Casimir inequalities for the spin-(1, ½) Heisenberg cross-coupled ladder

Each cell n ∈ ℤ has spins aₙ and bₙ of lengths 1 and ½ (ħ = 1), and

H = Σₙ [2 (aₙ·aₙ₊₁ + bₙ·bₙ₊₁) + 3 aₙ·bₙ + aₙ·bₙ₊₁ + bₙ·aₙ₊₁].

Bound the ground-state energy per cell, e, in exact rationals by adding angular momenta.

Bounds and percentage ranges are rounded outwards (lower ends down, upper ends up), but a fraction's decimal after ≈ is rounded to the nearest. The gap and percentages come from the printed bounds.

Averaged over n, let x = ⟨aₙ·aₙ₊₁⟩, y = ⟨bₙ·bₙ₊₁⟩, z = ⟨aₙ·bₙ⟩ and u = ⟨aₙ·bₙ₊₁ + bₙ·aₙ₊₁⟩/2, so that e = 2x + 2y + 3z + 2u. A block here is two groups of spins, with one coupling inside each and one between them. The pairs in a group of total length A add up to [A(A + 1) − Σs(s + 1)]/2, and groups of lengths A ≥ B have a scalar product in [−B(A + 1), AB]. A block's lowest level, averaged over its images under the lattice's symmetries, is a linear inequality on the means, and a linear program combines these.

Single bonds give x ≥ −2, y ≥ −3/4, z ≥ −1 and u ≥ −1, so e ≥ −4 − 3/2 − 3 − 2 = −21/2 = −10.5.

Blocks of three spins:
- a₂·(a₁ + a₃) ≥ −1×(2 + 1), so x ≥ −3/2 (the last optimum had −2).
- (a₁ + b₁ + a₂)² ≥ 3/4 (spin ½ or more) puts its three pairs' sum at or above (3/4 − 2×2 − 3/4)/2, so x + z + u ≥ −2 (was −4).
- b₂·(b₁ + b₃) ≥ −½×(1 + 1), so y ≥ −1/2 (was −3/4).
- With b₁ + a₂ of length ½ or 3/2, 3 b₂·(b₁ + a₂) + b₁·a₂ is at least −9/4 − 1 = −13/4 or −15/4 + 1/2 = −13/4, so 3y + 3z + u ≥ −13/4 (was −25/4).
Then e = (1/2)x + (3/2)(x + z + u) + (1/2)y + (1/2)(3y + 3z + u) ≥ −3/4 − 3 − 1/4 − 13/8 = −45/8 = −5.625. An optimal point is x = −3/2, y = −1/2, z = −5/8, u = 1/8.

Blocks of four spins:
- With a₂ + b₂ of length ½ or 3/2, (a₁ + a₃)·(a₂ + b₂) + 2 a₂·b₂ is at least −3/2 − 2 = −7/2 or −9/2 + 1 = −7/2, so x + z + u ≥ −7/4 (was −2).
- b₂·(b₁ + a₂ + b₃) ≥ −½×(2 + 1), so 2y + z ≥ −3/2 (was −13/8).
Then e = 2(x + z + u) + (2y + z) ≥ −7/2 − 3/2 = −5. An optimal point is x = −17/12, y = −1/2, z = −1/2, u = 1/6. Such blocks of five or six gain nothing in x, y, z and u alone.

All two-group blocks of up to six among seven consecutive spins (ordered a₁, b₁, a₂, …), with 10 unknowns, stay at −5.

From above, take products of blocks in which two groups at full length are coupled to their least total spin. The projection theorem gives the moments, and a bond between blocks has their product. Periods of 1, 2, 3 and 4 cells were searched.
- Single spins, repeated every two cells: point a₁, b₂ up and b₁, a₂ down. Then x = −1, y = −1/4, z = −1/2 and u = 1/2, so e ≤ −3.
- Pairs, repeated every two cells: couple a₁ with b₁ to total spin ½, pointing up, so that ⟨a₁·b₁⟩ = −1, ⟨aᶻ₁⟩ = 2/3 and ⟨bᶻ₁⟩ = −1/6; likewise a₂ with b₂, pointing down. Then x = −4/9, y = −1/36, z = −1 and u = 1/9, so e ≤ −67/18 ≈ −3.7222.
- Up to four spins, repeated every two cells: couple a₁ + b₂ (spin 3/2) with b₁ + a₂ (spin 3/2) to a singlet, so that, for example, ⟨a₁·a₂⟩ = −5/3, ⟨b₁·b₂⟩ = −5/12 and ⟨a₁·b₁⟩ = −5/6. Then x = (−5/3 + 0)/2 = −5/6, y = (−5/12 + 0)/2 = −5/24, z = −5/6 and u = (2×1/2 + 2×0)/4 = 1/4, so e ≤ −49/12 ≈ −4.0833.

Numerically, weighted clusters of 10 spins certify e ≥ −4.647 (2 s for the best cluster tried), and a matrix-product state of bond dimension 32 certifies e ≤ −4.569 (0.8 s). The gap between the rational bounds −5 and −49/12 is 0.917, about 20% of |e| ≈ 4.569. By the numerical bounds, the rational lower bound's own error is 38 to 48% of that gap.

The matrix-product state has x = −1.1256, y = −0.2531, z = −0.8716 and u = 0.4014 (uncertified). Its excess over −5 is the sum of each inequality's slack times its multiplier:

inequality | slack | multiplier | product
x + z + u ≥ −7/4 | 0.1542 | 2 | 0.3084
2y + z ≥ −3/2 | 0.1222 | 1 | 0.1222

These products, from the rounded means, add up to 0.4306.

With coupling J on the u bonds, e = 2x + 2y + 3z + 2Ju. Other blocks then matter too:
- a₂·(a₁ + b₂ + a₃) ≥ −1×(5/2 + 1), so 2x + z ≥ −7/2.
- With a₁ + a₂ + b₂ of length ½, 3/2 or 5/2, 3 b₁·(a₁ + a₂ + b₂) + a₁·a₂ + a₁·b₂ + a₂·b₂ is at least −9/4 − 2 = −17/4, −15/4 − 1/2 = −17/4 or −21/4 + 2 = −13/4, so x + 3y + 4z + 4u ≥ −17/4.
- With a₂ + b₂ of length ½ or 3/2, 3 (a₂ + b₂)·(a₁ + b₁ + a₃ + b₃) + 8 a₂·b₂ is at least −6 − 8 = −14 or −18 + 4 = −14, so 3x + 3y + 4z + 6u ≥ −7.
- b₁·b₂ ≤ ½×½, so y ≤ 1/4.
- b₂·(a₁ + a₃) ≥ −½×(2 + 1), so u ≥ −3/4.

J | optimal x, y, z, u | e ≥
0 to 1 | −5/4, −1/4, −1, 1/2 | −6 + J
1 to 3/2 | −17/12, −1/2, −1/2, 1/6 | −16/3 + (1/3)J
3/2 to 2 | −17/12, −1/2, −3/8, 1/24 | −119/24 + (1/12)J
2 to 17/8 | −2/3, 1/4, −3/8, −17/24 | −47/24 − (17/12)J
17/8 to 12 | −5/8, 1/4, −11/32, −3/4 | −57/32 − (3/2)J